Consistent marginals for a spin-½ chain with XIZ, XX and Z terms

Each site n ∈ ℤ has a spin ½, with Pauli matrices Xₙ, Yₙ, Zₙ, and

H = Σₙ [XₙZₙ₊₂ + 2 XₙXₙ₊₁ + Zₙ].

Bound the ground-state energy per site, e, by requiring a cluster's density matrix to look translation invariant.

Gaps and percentages come from the printed, rounded numbers, unless stated otherwise.

On sites 1, 2, 3, sharing each term equally among its copies gives

K = X₁Z₃ + X₁X₂ + X₂X₃ + (1/3) (Z₁ + Z₂ + Z₃),

whose translates add up to H. The lowest of the 8 levels of K is −2.7445. So e ≥ −2.745 (bounds are verified and rounded outwards). Averaged over translations, the true state has the same reduced density matrix (marginal) on sites 1, 2 and on 2, 3, and minimizing ⟨K⟩ under that condition raises the bound to −2.278. To see what matters, each row below requires one more operator to have the same mean on all its copies in the cluster. Each was picked for its gain and simplicity, from up to 13 tried at that step.

operator | copies' means in the previous optimal density matrix | e ≥ | part of the full gain so far | lost if only this row is dropped (from unrounded values)
XₙZₙ₊₁ | −0.25, 0.76 | −2.380 | 78% | 28%
Zₙ | −0.39, 0.08, −0.30 | −2.330 | 89% | 16%
Xₙ | 0.04, −0.15, −0.03 | −2.286 | 98% | 9%

The multipliers of these conditions add terms that cancel between translates. Rounded, they give the certificate

K′ = X₁Z₃ + X₁X₂ + X₂X₃ + 0.3 Z₂ + 0.7 Z₃ − 0.44 X₁Z₂ + 0.44 X₂Z₃ + 0.78 X₁ − 0.08 X₂ − 0.7 X₃.

The lowest of the 8 levels of K′ is −2.3146. So e ≥ −2.315. The last row's −2.286 uses the multipliers before rounding, and the full −2.278 uses all the conditions, in separate certificates.

On sites 1…4, equal shares give −2.4382, and equal marginals on 1, 2, 3 and on 2, 3, 4 give −2.2248.

operator | copies' means in the previous optimal density matrix | e ≥ | part of the full gain so far | lost if only this row is dropped (from unrounded values)
XₙZₙ₊₁ | 0.13, 0.23, 0.72 | −2.3215 | 55% | 0.3%
Zₙ | −0.34, −0.35, 0.30, −0.49 | −2.2712 | 78% | 25%
Xₙ | −0.14, 0.10, −0.23, 0.09 | −2.2345 | 95% | 6%
XₙXₙ₊₁ | −0.922, −0.885, −0.866 | −2.2249 | 99.95% | 5%

Rounded, the multipliers of these conditions give

K″ = 0.5 X₁Z₃ + 0.5 X₂Z₄ + 0.1 X₁X₂ + 0.1 X₂X₃ + 1.8 X₃X₄ + 0.5 Z₃ + 0.5 Z₄ + 0.2 X₁ + 0.2 X₂ − 0.2 X₃ − 0.2 X₄.

The multiplier of XₙZₙ₊₁ rounds to zero. The lowest of the 16 levels of K″ is −√5 ≈ −2.2361. So e ≥ −2.2361. The last row's −2.2249 uses the multipliers before rounding, and the full −2.2248 uses all the conditions, in separate certificates.

Matrix-product states of bond dimension χ give e ≤ −2.220166 (χ = 2 to 32). The best product state found has −2.216334, so the correlation energy is about 0.003832. The table's three lower bounds impose no condition, equal means for the terms of H, and equal marginals. The gap from the third to −2.220166 is given relative to the correlation energy.

cluster | states | no condition | terms of H | marginals | gap | time
1, 2, 3 | 8 | −2.745 | −2.554 | −2.278 | 15× | 0.02 s
1…4 | 16 | −2.4382 | −2.277 | −2.2248 | 121% | 0.02 s
1…5 | 32 | −2.415 | −2.249 | −2.22036 | 5.1% | 0.04 s
1…6 | 64 | −2.331 | −2.233 | −2.22032 | 4.0% | 0.2 s
1…7 | 128 | −2.344 | −2.2278 | −2.220173 | 0.18% | 3 s

Hence −2.220173 ≤ e ≤ −2.220166. The lower bound comes from the marginals on sites 1…7, by a separate certificate that is not printed. On sites 1…7, operators outside H close 99.9% of the gap left at −2.2278.

uncertified mean | optimum on 3 spins | on 7 | trial state
XₙZₙ₊₂ | −0.337 | −0.192 | −0.192
XₙXₙ₊₁ | −0.873 | −0.913 | −0.913
Zₙ | −0.194 | −0.202 | −0.202
XₙZₙ₊₁ | 0.217 | 0.202 | 0.202
Xₙ | −0.063 | −0.043 | −0.043

The optimum has entropy under 0.01 bits on sites 1, 2, 3 but 0.97 on 1, 2, a drop that no translation-invariant state can have. On 1…7 the drop is 0.0058 bits.

With coefficient g on O = Zₙ, equal marginals within sites 1…6 and freshly optimized trial states with χ ≤ 16 give:

g | e ≥ | e ≤ | product state | gap | ⟨O⟩ at the optimum | in the trial state
0.25 | −2.128594 | −2.128554 | −2.124088 | 0.90% | −0.047 | −0.047
0.5 | −2.146505 | −2.146439 | −2.142320 | 1.6% | −0.096 | −0.096
1 | −2.22032 | −2.220166 | −2.216334 | 4.0% | −0.202 | −0.202
1.5 | −2.3564 | −2.3526 | −2.3437 | 43% | −0.359 | −0.336
2 | −2.598 | −2.571 | −2.531 | 68% | −0.615 | −0.574